Sums of squares for a spin-½ chain with XIZ, XX and ZX terms

Each site n ∈ ℤ has a spin ½, with Pauli matrices Xₙ, Yₙ, Zₙ, and

H = Σₙ [−XₙZₙ₊₂ + 2 XₙXₙ₊₁ + 1.5 ZₙXₙ₊₁].

Bound the ground-state energy per site, e, by writing H as a constant plus squares.

Bounds are rounded outwards (lower ones down, upper ones up), but values after ≈ are rounded to the nearest. Gaps come from the printed numbers.

Term by term, e ≥ −4.5. Anticommuting terms do better: (−X₁Z₃ + 2X₂X₃ + 1.5Z₂X₃)² = 7.25, so e ≥ −√7.25 ≥ −2.693.

A square A†A has a nonnegative mean, and a Pauli string's lies in [−1, 1]. Write ≃ for equality once summed over translates.
A = 11 + 2X₁X₂ + 2Z₁X₂ + 6X₂X₃ + 4Z₂X₃ − 4X₁Z₃ has A†A = 197 + 44X₁X₂ + 44Z₁X₂ + 132X₂X₃ − 16X₂Z₃ + 88Z₂X₃ + 24X₁X₃ − 88X₁Z₃ + 24Z₁X₃ ≃ 197 + 176X₁X₂ − 16X₁Z₂ + 132Z₁X₂ + 24X₁X₃ − 88X₁Z₃ + 24Z₁X₃.
B = 2Y₃ − 3iX₁X₂ − 3iZ₁X₂ + 5iX₂X₃ has B†B = 47 + 20X₂Z₃ − 30X₁X₃ − 30Z₁X₃ ≃ 47 + 20X₁Z₂ − 30X₁X₃ − 30Z₁X₃.
The summand of H is then ≃ (1/88) A†A + (1/110) B†B − 1173/440, so e ≥ −1173/440 ≈ −2.6659.

Matrix-product states of bond dimension χ give e ≤ −2.6088 (χ = 2) and −2.61225 (χ = 4 to 32). From its unrounded means, the best has ⟨A†A⟩ = 2.48 and ⟨B†B⟩ = 2.798. With their weights these contribute 0.0282 + 0.0254 = 0.0536, which up to rounding is its excess over −1173/440. The best product state found has −2.60078, which puts the correlation energy at about 0.01147. Gaps to −2.61225 below are fractions of that.

A semidefinite program finds the best squares built from all strings, of limited length, in a window of sites, with leftover terms of H bounded by their size:

most factors | most sites spanned | window | strings | e ≥ | gap | time
1 | 1 | 4 | 13 | −3.272 | 58× | 0.02 s
1 | 1 | 12 | 37 | −3.272 | 58× | 0.03 s
2 | 2 | 4 | 40 | −2.641 | 251% | 0.02 s
2 | 2 | 10 | 112 | −2.623 | 94% | 0.1 s
2 | 3 | 6 | 100 | −2.6174 | 45% | 0.1 s
3 | 3 | 4 | 112 | −2.641 | 251% | 0.07 s
3 | 3 | 6 | 208 | −2.61284 | 5.1% | 0.6 s
2 | 3 | 10 | 184 | −2.61621 | 35% | 0.9 s
3 | 3 | 8 | 304 | −2.61251 | 2.3% | 4 s
3 | 4 | 6 | 397 | −2.61262 | 3.2% | 3 s

So −2.61251 ≤ e ≤ −2.61225. The lower bound comes from the row (3, 3, 8), by a separate certificate that is not printed.

uncertified mean | best row's optimum | trial state
XₙZₙ₊₂ | 0.407 | 0.406
XₙXₙ₊₁ | −0.802 | −0.802
ZₙXₙ₊₁ | −0.402 | −0.402
XₙZₙ₊₁ | −0.401 | −0.401
XₙXₙ₊₂ | 0.800 | 0.800
ZₙXₙ₊₂ | 0.406 | 0.405